Confining the equilibrium size of ¹Σg⁺ in two electrons on charges 1/3, 1/2, 1/2 and 1/3 (line)

Two electrons move in the continuum around fixed point charges: X(1), X(2), X(3) and X(4) lie on a line in that order, with spacing R. In atomic units Ĥ = h₁ + h₂ + 1/r₁₂ + C/R, with h = −∇²/2 − (1/3)/r_X(1) − (1/2)/r_X(2) − (1/2)/r_X(3) − (1/3)/r_X(4). Here C/R is the centres' exact repulsion, so C is 2·(1/6)/1 + (1/4)/1 + 2·(1/6)/2 + (1/9)/3 ≈ 0.787. The point group is D∞h, of whose rotations about the z axis only multiples of 45° are used to sort the states. E(R) is the lowest level in ¹Σg⁺ (totally symmetric). Where is its minimum, with the shape held fixed?

Bounds are rounded outwards (lower ones down, upper ones up), C is rounded down in the bound for small R, and each chord's constant term comes from its rounded slope. Gaps and percentages come from the printed numbers, and the gaps are rounded up.

At each size, h is replaced by certified lower bounds on its levels, and 1/r₁₂ by the smaller (Q r₁₂ Q)⁻¹ on a set Q of orbital pairs. That is Bazley's lower bound on E, and it also gives a ρ below the next level. A normalized ψ of K correlated Gaussians gives the upper bound λ, with residual r = (Ĥ − λ)ψ. For a shift c that makes Ĥ + c positive, (Ĥ − E)(Ĥ − ρ)/(Ĥ + c) ≥ 0. This weighted form of Temple's inequality puts E within the gap μ(ρ + c)/(ρ − λ) of λ, for a certified μ ≥ ⟨r|(Ĥ + c)⁻¹|r⟩, rounded up far enough to cover the rounding of λ. An uncertified scan with a small basis locates the well and guides the choice of sizes. At R = 1.74, where ρ = −0.253 and c = 1.538:

K | λ | weighted gap
8 | −0.4239 | 0.00485·1.285/0.1709 ≤ 0.0365
16 | −0.42566 | 0.000852·1.285/0.17266 ≤ 0.00635
32 | −0.425955 | 0.000133·1.285/0.172955 ≤ 0.000989
64 | −0.4260009 | 1.33×10⁻⁵·1.285/0.1730009 ≤ 0.0000988
128 | −0.42600545 | 1.27×10⁻⁶·1.285/0.17300545 ≤ 0.00000944
256 | −0.42600581 | 1.69×10⁻⁷·1.285/0.17300581 ≤ 0.00000126

The well's lowest upper bound is U = −0.42600581, at R = 1.74. Other sizes, each with its own c, can do with fewer Gaussians where they lie well above that:

R | Bazley | ρ | K | λ | weighted gap | best lower bound L | seconds
0.45 | 0.2289 | 0.576 | 8 | 0.2492 | 0.00405·2.848/0.3268 ≤ 0.0353 | 0.2289 | 19
1 | −0.3657 | −0.115 | 16 | −0.35379 | 0.000786·1.748/0.23879 ≤ 0.00576 | −0.35955 | 20
1.48 | −0.4295 | −0.230 | 64 | −0.4212286 | 1.23×10⁻⁵·1.409/0.1912286 ≤ 0.0000907 | −0.4213193 | 22
1.66 | −0.4330 | −0.247 | 128 | −0.42564989 | 1.15×10⁻⁶·1.329/0.17864989 ≤ 0.00000856 | −0.42565845 | 32
1.715 | −0.4329 | −0.252 | 256 | −0.42597887 | 1.56×10⁻⁷·1.3/0.17397887 ≤ 0.00000117 | −0.42598004 | 86
1.73 | −0.4329 | −0.253 | 256 | −0.426003647 | 1.26×10⁻⁷·1.303/0.173003647 ≤ 0.000000949 | −0.426004596 | 87
1.74 | −0.4329 | −0.253 | 256 | −0.42600581 | 1.69×10⁻⁷·1.285/0.17300581 ≤ 0.00000126 | −0.42600707 | 93
1.744 | −0.4328 | −0.253 | 256 | −0.42600358 | 1.39×10⁻⁷·1.286/0.17300358 ≤ 0.00000104 | −0.42600462 | 84
1.758 | −0.4337 | −0.255 | 256 | −0.42598202 | 1.76×10⁻⁷·1.288/0.17098202 ≤ 0.00000133 | −0.42598335 | 87
1.81 | −0.4331 | −0.258 | 128 | −0.42572698 | 1.23×10⁻⁶·1.258/0.16772698 ≤ 0.00000923 | −0.42573621 | 36
2 | −0.4293 | −0.265 | 64 | −0.422932 | 1.54×10⁻⁵·1.192/0.157932 ≤ 0.000117 | −0.423049 | 21
2.8 | −0.4015 | −0.274 | 32 | −0.39763 | 0.000186·0.865/0.12363 ≤ 0.00131 | −0.39894 | 19
6 | −0.3141 | −0.253 | 8 | −0.3110 | 0.00384·0.676/0.0580 ≤ 0.0448 | −0.3141 | 15
13 | −0.2686 | −0.226 | 8 | −0.26768 | 0.000391·0.714/0.04168 ≤ 0.00670 | −0.2686 | 19

Scaling lengths by R turns R²Ĥ into a kinetic energy plus R times a fixed potential, so R²E is concave and lies above its chords. Between sizes a and b, R²(E − U) is therefore at least its own chord less |U|(R − a)(b − R). Give each size with L > U the reach w = R√((L − U)/|U|), rounded down. By Cauchy–Schwarz, E stays above U between two sizes whose reaches add up to more than the step between them:

R | L − U | w | w + next w, against the step
0.45 | 0.65490581 | 0.557 | 0.951 > 0.55
1 | 0.06645581 | 0.394 | 0.549 > 0.48
1.48 | 0.00468651 | 0.155 | 0.2024 > 0.18
1.66 | 0.00034736 | 0.0474 | 0.0607 > 0.055
1.715 | 0.00002577 | 0.0133 | 0.01622 > 0.015
1.73 | 0.000001214 | 0.00292 | —
1.74 | −0.00000126 | no reach | —
1.744 | 0.00000119 | 0.00291 | 0.01561 > 0.014
1.758 | 0.00002246 | 0.0127 | 0.0582 > 0.052
1.81 | 0.00026960 | 0.0455 | 0.2115 > 0.19
2 | 0.00295681 | 0.166 | 0.871 > 0.8
2.8 | 0.02706581 | 0.705 | 3.775 > 3.2
6 | 0.11190581 | 3.07 | 10.97 > 7
13 | 0.15740581 | 7.9 | —

For small R, uniting the centres and dropping the electrons' repulsion (1s², charge 5/3) gives E ≥ −25/9 + 0.787/R, which is at least −0.16 up to R = 0.3. Its reach there is 0.237, and 0.794 > 0.15 joins it to R = 0.45. For large R, the lowest level of h is above −0.2037 at R = 13 and never falls on stretching (Lieb and Simon), so from there on E ≥ −0.4074 > U. Over all R, then, E is lowest between R = 1.73 and 1.744 (±0.40%). The chords there, rounded down to R²E ≥ 1.28365486 − 1.47898498R and 1.28950251 − 1.48234570R, keep E above −0.4260095 and −0.4260071, so that minimum is in [−0.4260095, −0.42600581]. The minimum is between 0.17600581 and 0.1760095 below separated centres with one 1s electron on a charge 1/2 and one 1s electron on another charge 1/2 (−1/8 − 1/8 = −0.25), a depth known to ±0.0010%. Other ways of breaking up, or of changing shape, may lie lower. Bazley's bounds alone first exceed U at R = 1 and 2.8, going outwards.